The magnetization curve of the spin-(1, ½, 1) Heisenberg chain of linked isosceles triangles

Each cell n ∈ ℤ has spins aₙ, bₙ and cₙ of lengths 1, ½ and 1 (ħ = 1), and

H = H₀ − h Sᶻ_total, with H₀ = Σₙ [aₙ·bₙ + bₙ·cₙ + 2 aₙ·cₙ + 0.75 cₙ·aₙ₊₁].

Bound M, the ground state's Sᶻ per cell, for h ≥ 0.

Bounds on energies, M and h are rounded outwards (lower ones down, upper ones up). Widths come from the printed bounds.

Let e(h) be the ground-state energy per cell. At h = 1.5, the translates of

K = a₁·b₁ + b₁·c₁ + 2 a₁·c₁ + 0.75 c₁·a₂ − 1.5 aᶻ₁ − 1.5 bᶻ₁ − 1.5 cᶻ₁

add up to H. The lowest sectors of K begin at −3.560 for total Sᶻ = −3/2 (9 states), −5.123 for −½ (13), −5.237 for ½ (13) and −5.282 for 3/2 (9). So e(1.5) ≥ −5.282.

Below, L ≤ e comes in the same way from clusters of up to seven spins, with the best added operator that cancels between translates. These are separate certificates, which are not printed, and L(1.5) = −5.047 improves on the bound from K. A matrix-product state with ⟨H₀⟩ ≤ ε and magnetization m (both rounded safely) gives e ≤ U = ε − hm, rounded up. Reversing all spins shows that M ≥ 0 for h > 0. A ground state at h is a trial state at h′, so (h′ − h)M ≤ U(h) − L(h′), and the best h′ on each side gives the last column. A cluster certificate proves M = 2.5 for h > 6.001.

h | ε | m | U | L | proved M
0 | −4.239 | 0 | −4.239 | −4.312 | within ±0.54
0.5 | −4.2175 | 0.5 | −4.4675 | −4.528 | 0.31 to 0.58
1 | −4.2175 | 0.5 | −4.7175 | −4.778 | 0.40 to 0.66
1.5 | −4.0861 | 0.5952 | −4.9789 | −5.047 | 0.45 to 0.82
2 | −3.8341 | 0.7389 | −5.3119 | −5.39 | 0.53 to 0.97
2.5 | −3.4534 | 0.9076 | −5.7224 | −5.793 | 0.67 to 1.16
3 | −2.9179 | 1.102 | −6.2239 | −6.302 | 0.86 to 1.33
3.5 | −2.1959 | 1.3237 | −6.8288 | −6.884 | 1.05 to 1.53
4 | −1.5525 | 1.5 | −7.5525 | −7.601 | 1.33 to 1.60
4.5 | −1.0955 | 1.603 | −8.309 | −8.35101 | 1.42 to 1.84
5 | 0.0192 | 1.8383 | −9.1723 | −9.228 | 1.64 to 2.06
5.5 | 1.1732 | 2.0579 | −10.1452 | −10.201 | 1.83 to 2.21
6 | 3.75001 | 2.5 | −11.24999 | −11.25001 | 2.09 to 2.5
6.5 | 3.75 | 2.5 | −12.5 | −12.5 | 2.5

The trial states stay at m ≈ 1/2 (1/5 of saturation) from h = 0.5 to 1, but with U − L up to 0.0605 there, M is held only loosely. The trial state at h = 0.5 has, averaged over n, ⟨aᶻₙ⟩ = 0.003, ⟨bᶻₙ⟩ = 0.495, ⟨cᶻₙ⟩ = 0.003, ⟨aₙ·bₙ⟩ = −0.015, ⟨bₙ·cₙ⟩ = −0.015, ⟨aₙ·cₙ⟩ = −1.865 and ⟨cₙ·aₙ₊₁⟩ = −0.613.

At h = 1, the rows 0 and 1.5 give (−4.312 + 4.7175)/1 ≤ M ≤ (−4.7175 + 5.047)/0.5. That interval depends on the cluster (a run of sites in the order a₁, b₁, c₁, a₂, …) as follows. The row a₁…a₂ beats the −5.282 of K on the same cluster, because K has only simple weights and no other added operator.

best of up to three clusters of each length, by the sum of both L | L(0) | L(1.5) | M(1) | width, as a part of saturation | time
a₁…a₂ | −4.558 | −5.266 | 0.15 to 1.10 | 38% | 0.2 s
c₁…a₃ | −4.438 | −5.176 | 0.27 to 0.92 | 26% | 0.2 s
a₁…c₂ | −4.438 | −5.147 | 0.27 to 0.86 | 24% | 0.5 s
first table (up to 7 spins) | −4.312 | −5.047 | 0.40 to 0.66 | 10% | 5 s

The rounded table can't prove an exactly flat plateau, but it limits how wide one can be. A state of magnetization M has ⟨H₀⟩ ≥ L + hM for every row of the first table. To be a ground state it must lie at or below every trial energy, which is possible only between the fields listed here for chosen values of M.

M | ⟨H₀⟩ ≥ | lowest h | highest h
1/2 | −4.278 | 0 | (−3.8341 + 4.278)/(0.7389 − 0.5) ≤ 1.86
3/2 | −1.601 | (−1.601 + 2.1959)/(1.5 − 1.3237) ≥ 3.37 | (0.0192 + 1.601)/(1.8383 − 1.5) ≤ 4.79